Stability against breakup of a negative biexciton with hole masses 3 and 1.5 and electron mass 1

Five point charges move in continuous three-dimensional space, with H = Σ pᵢ²/2mᵢ + Σᵢ<ⱼ qᵢqⱼ/rᵢⱼ and ħ = 1. Particles 1 to 5 have charges +1, +1, −1, −1, −1 and masses 3, 1.5, 1, 1, 1. E is the bottom of the spectrum, at zero total momentum. No exclusion principle is imposed, as if identical particles were bosons or all had different internal states. Labels such as 13 name groups of particles. Is there a bound state, and by how much?

All bounds are rounded outwards (lower ones down, upper ones up). Percentages come from the printed numbers and, except the first trial function's, are rounded down.

By the HVZ theorem the continuum starts at the lowest breakup into two fragments. A trial energy proves binding only against lower bounds on those. A fragment with no attraction counts as 0, and a pair with attraction −g/r and ν = 1/mᵢ + 1/mⱼ has −g²/(2ν). Triples are bounded below by a verified local energy (Barta) or by their pairs, and quadruples by a splitting into triples. Upper bounds come from Gaussians or from their own breakups. Rounded outwards:
13, 14, 15: g = 1, ν = 4/3, energy −0.375
23, 24, 25: g = 1, ν = 5/3, energy −0.3
123, 124, 125: [−0.37725, −0.37521], at least 0.056% below its pair 13
134, 135, 145: [−0.39500, −0.39213], at least 4.5% below its pair 13
234, 235, 245: [−0.31559, −0.31367], at least 4.5% below its pair 23
1234, 1235, 1245: [−0.79624, −0.70078]
1345: [−0.56336, −0.39213]
2345: [−0.45074, −0.31367]

The breakups, up to symmetry, are:
fragments | their charges | energy
1234 + 5 | 0, −1 | [−0.79624, −0.70078]
134 + 25 | −1, 0 | [−0.69500, −0.69213]
234 + 15 | −1, 0 | [−0.69059, −0.68867]
1345 + 2 | −2, +1 | [−0.56336, −0.39213]
123 + 45 | +1, −2 | [−0.37725, −0.37521]
2345 + 1 | −2, +1 | [−0.45074, −0.31367]
345 + 12 | −3, +2 | 0
The lowest is 1234 + 5.

A first trial function is exp(−Σ aᵢⱼrᵢⱼ²), with a₁₃ = a₁₄ = a₁₅ = 0.041, a₂₃ = a₂₄ = a₂₅ = 0.029 and the rest zero. Its kinetic energy is (3/2)Σaν ≈ (3/2)(3 × 0.041 × 4/3 + 3 × 0.029 × 5/3) ≈ 0.464. Each ⟨1/r⟩ is √(8/(πΩ)), where Ω is the pair's resistance in a network of conductances aᵢⱼ: Ω₁₂ = 19.62, Ω₁₃ = Ω₁₄ = Ω₁₅ = 17.65, Ω₂₃ = Ω₂₄ = Ω₂₅ = 21.02, Ω₃₄ = Ω₃₅ = Ω₄₅ = 28.57. The potential energy is 0.3603 − 3 × 0.3798 − 3 × 0.3481 + 3 × 0.2985 ≈ −0.928. The total, about −0.464, is 42% short of −0.79624.

Sums of such Gaussians, symmetrized and with every aᵢⱼ locally optimized as a random search adds terms, under a growing cap on their widths, give in ball arithmetic the upper bounds U. Margins are relative, and rounded down.
Gaussians | U | margin below −0.79624 | below −0.70078 (no proof) | seconds
1 | −0.619 | −22.3% | −11.7% | 0.04
4 | −0.712 | −10.6% | 1.60% | 0.2
12 | −0.744 | −6.57% | 6.16% | 0.7
35 | −0.75320 | −5.41% | 7.48% | 2.1
100 | −0.75509 | −5.17% | 7.74% | 7.9
300 | −0.75537 | −5.14% | 7.78% | 46

The best U is 0.055 below the fragments' own upper bound, but two upper bounds prove nothing. Binding stays unproved until 1234 + 5 can be shown to lie above −0.75537. A separate splitting of H into triples gives E ≥ −1.2073, so the binding energy is at most 0.507.

In the last trial state (⟨1/r⟩ is rounded so as to raise the energy, and ⟨r⟩ is uncertified):
pairs | qᵢqⱼ | ⟨1/r⟩ | ⟨r⟩ | ⟨r⟩ of the pair alone
12 | +1 | 0.33189 | 3.81 | –
13, 14, 15 | −1 | 0.46745 | 3.54 | 2.00
23, 24, 25 | −1 | 0.40924 | 3.82 | 2.50
34, 35, 45 | +1 | 0.26249 | 4.98 | –